Heat-bath dynamics of the Blume–Emery–Griffiths chain

Each site of an infinite chain has a spin +, 0 or −. There may be no bond +− or −+. A configuration's weight has a factor 2 for each bond ++ or −−. At rate 1 each site is redrawn given all the others. Bound the generator's gap Δ in equilibrium.

All bounds are rounded outwards (lower ones down, upper ones up). The percentage width comes from the printed bounds, as does the percentage after “at least”, which is rounded down.

Minus the generator is H = Σhᵢ, with projectors hᵢ = 1 − (conditional average over site i). In each context, with a dot for that site, the odds of +:0:− are
4:1:0 in +·+
2:1:0 in +·0 0·+
1:1:1 in 0·0
0:1:2 in 0·− −·0
0:1:4 in −·−
Elsewhere its value is forced.
The moves connect all fillings of 2 or more sites, so only constants are invariant.

Path coupling gives Δ ≥ κ if a one-site difference between two copies always heals faster, by κ, than it spreads. The same update rule extends to forbidden configurations, so the copies may pass through those. The difference heals at rate 1, and spreads at the total variation by which it shifts a neighbour's law. When the site beyond is +, 0, −, that is:
difference | either side | worst total
+/0 | 2/15, 1/3, 2/3 | 4/3
+/− | 4/5, 2/3, 4/5 | 8/5
0/− | 2/3, 1/3, 2/15 | 4/3
So κ = 1 − 8/5 = −3/5, which fails.

On 2 free sites (in parentheses) between fixed ones, the nonzero blocks of H are
+(++,+0,0+,00)+ (and 1 more with this spectrum): [[6,−3,−3,0], [−12,17,0,−5], [−12,0,17,−5], [0,−10,−10,20]]/15, eigenvalues 0, 13/15, 17/15, 2
+(++,+0,0+,00,0−)0 (and 3 more with this spectrum): [[8,−5,−3,0,0], [−10,15,0,−5,0], [−12,0,22,−5,−5], [0,−10,−5,20,−5], [0,0,−5,−5,10]]/15, characteristic polynomial x(x − 1)(x − 2)(15x² − 30x + 11), eigenvalues 0, (15 − 2√15)/15, 1, (15 + 2√15)/15, 2
+(+0,00,0−)− (and 1 more with this spectrum): [[1,−1,0], [−2,4,−2], [0,−1,1]]/3, eigenvalues 0, 1/3, 5/3
0(++,+0,0+,00,0−,−0,−−)0: [[2,−1,−1,0,0,0,0], [−2,4,0,−1,0,−1,0], [−2,0,4,−1,−1,0,0], [0,−1,−1,4,−1,−1,0], [0,0,−1,−1,4,0,−2], [0,−1,0,−1,0,4,−2], [0,0,0,0,−1,−1,2]]/3, eigenvalues 0, 1/3, 1 (×2), 5/3, 2 (×2)

A short certificate, checked exactly, is M = 0.18{h₁,h₂} + 0.65{h₂,h₃} + 0.17{h₃,h₄} + 0.5{h₁,h₃} + 0.5{h₂,h₄} + {h₁,h₄} + ΣᵢΣ_P aᵢ(P) Pᵢ ≥ 0, where h = ΣP, with one projector P for each context:
context | a₁, a₂, a₃, a₄ | 1 − Σa
+·+, −·− | 0, 0.5, 0.5, −0.02 | 0.02
+·0 | 0.15, 0.55, 0.3, −0.02 | 0.02
0·+, 0·− | −0.02, 0.3, 0.55, 0.15 | 0.02
0·0 | 0.13, 0.36, 0.36, 0.13 | 0.02
−·0 | 0.16, 0.55, 0.3, −0.03 | 0.02
The anticommutators have total weight 1 at each distance up to 3, as in H², and farther terms commute and have products ≥ 0. So the translates of M add up to at most H² − 0.02H, and Δ ≥ 0.02.

The transfer matrix on +, 0, − is [[2,1,0], [1,1,1], [0,1,2]]. From x(x − 2)(x − 3) = 0 its top eigenvalue is 3, with eigenvector (1, 1, 1). So P(++) = 2/9, P(+0) = 1/9, P(0+) = 1/9, P(00) = 1/9, P(0−) = 1/9, P(−0) = 1/9, P(−−) = 2/9.

Upper bounds. A test function Σₓe^(ikx)uₓ gives Δ ≤ f/S, its Dirichlet form over its variance, per site. Below, [w] is 1 where the string w occurs and 0 elsewhere. For u = spin at k = 0, f sums probability × rate × |change|² over one direction of each move that contributes: +(0→+)+ 1/27 × 4/5 × 1; +(0→+)0 1/27 × 2/3 × 1; 0(0→+)+ 1/27 × 2/3 × 1; 0(0→+)0 1/27 × 1/3 × 1; 0(−→+)0 1/27 × 1/3 × 4; 0(−→0) 1/9 × 1/3 × 1; −(−→0)0 2/27 × 1/3 × 1; −(−→0)− 4/27 × 1/5 × 1. S is the Fourier sum of the covariances at all distances. The best few distinct bounds from each length of string, with k the best multiple of π/2 or π/3 for each u:
u | mean | covariance at distance 0, 1, … | k | S | f | Δ ≤
spin | 0 | 2/3, 4/9, 8/27 | 0 | 10/3 | 94/405 | 47/675
[+] | 1/3 | 2/9, 1/9, 2/27 | 0 | 8/9 | 14/135 | 7/60
[0] | 1/3 | 2/9, 0, 0 | 0 | 2/9 | 74/405 | 37/45
[+] − [0] | 0 | 2/3, 1/9, 2/27 | 0 | 4/3 | 38/81 | 19/54
[++] | 2/9 | 14/81, 8/81, 4/81 | 0 | 2/3 | 68/405 | 34/135
[+0] | 1/9 | 8/81, −1/81, 0 | 0 | 2/27 | 22/405 | 11/15
[+++] | 4/27 | 92/729, 56/729, 32/729 | 0 | 364/729 | 28/135 | 27/65
[++0] | 2/27 | 50/729, −4/729, −4/729 | 0 | 34/729 | 8/243 | 12/17
Optimizing u on 2, 3, 4, 5, 6 sites (4, 10, 24, 58, 140 parameters, 0.2 s) gives Δ ≤ 0.0674, 0.0619, 0.0613, 0.0611, 0.0611 at k = 0.

Lower bounds. Let εₘ be the least nonzero level of m consecutive terms with the worst fixed boundary. Terms more than 1 apart commute, so their products are ≥ 0, and ‖h‖ ≤ 1. Squaring the block and adding its translates, as Knabe did, then gives Δ ≥ (mεₘ − 1)/(m − 1), which no length below makes positive. More flexibly, a semidefinite program makes Σᵢⱼhᵢhⱼ/(m − |i − j|) − γΣhᵢ/m + Y⊗1 − 1⊗Y ≥ 0 on the block, where Y acts on the excited states of m − 1 terms, within each class of strings that they connect. Over all translates Y cancels and only distant products are missing, so H² ≥ γH and Δ ≥ γ.
m | largest matrix | εₘ ≥ | that boundary | unknowns in Y | γ | seconds
2 | 7 | 1/3 | +…− | 9 | fails (≈ −0.33) | 0.03
3 | 17 | 0.1978 | 0…0 | 79 | fails (≈ −0.017) | 0.05
4 | 41 | 0.1464 | 0…0 | 528 | 0.0470 | 0.2
5 | 99 | 0.1210 | 0…0 | 3244 | 0.0578 | 9
6 | 239 | 0.1061 | 0…0 | – | not run | 0.1

What mattered at m = 4. Each version of that inequality is limited by a worst block state (uncertified), whose products at distance 0, 1, … add up to about the best γ, in units of its energy. With Y = 0 it has 15, 35, 35, 15% of its energy on successive terms, whereas Y forces equal shares.
version | % of its energy in the leading contexts | products by distance | γ
Y = 0 | 0·0: 49, +·0: 10, 0·+: 10, 0·−: 10, the rest: 22 (100% in all before rounding) | 1.000, −1.167, 0.051, 0.002 | none
no products beyond distance 1 | 0·0: 44, +·0: 12, 0·+: 12, 0·−: 12, the rest: 20 | 1.000, −1.111 | none
full | 0·0: 40.6, +·0: 11.4, 0·+: 11.4, 0·−: 11.4, the rest: 25.2 | 1.0000, −0.9796, 0.0254, 0.0012 | 0.0470

So 0.0578 ≤ Δ ≤ 0.0611, a width of 5.4% of the upper bound. The level ε₆ exceeds Δ by at least 73%.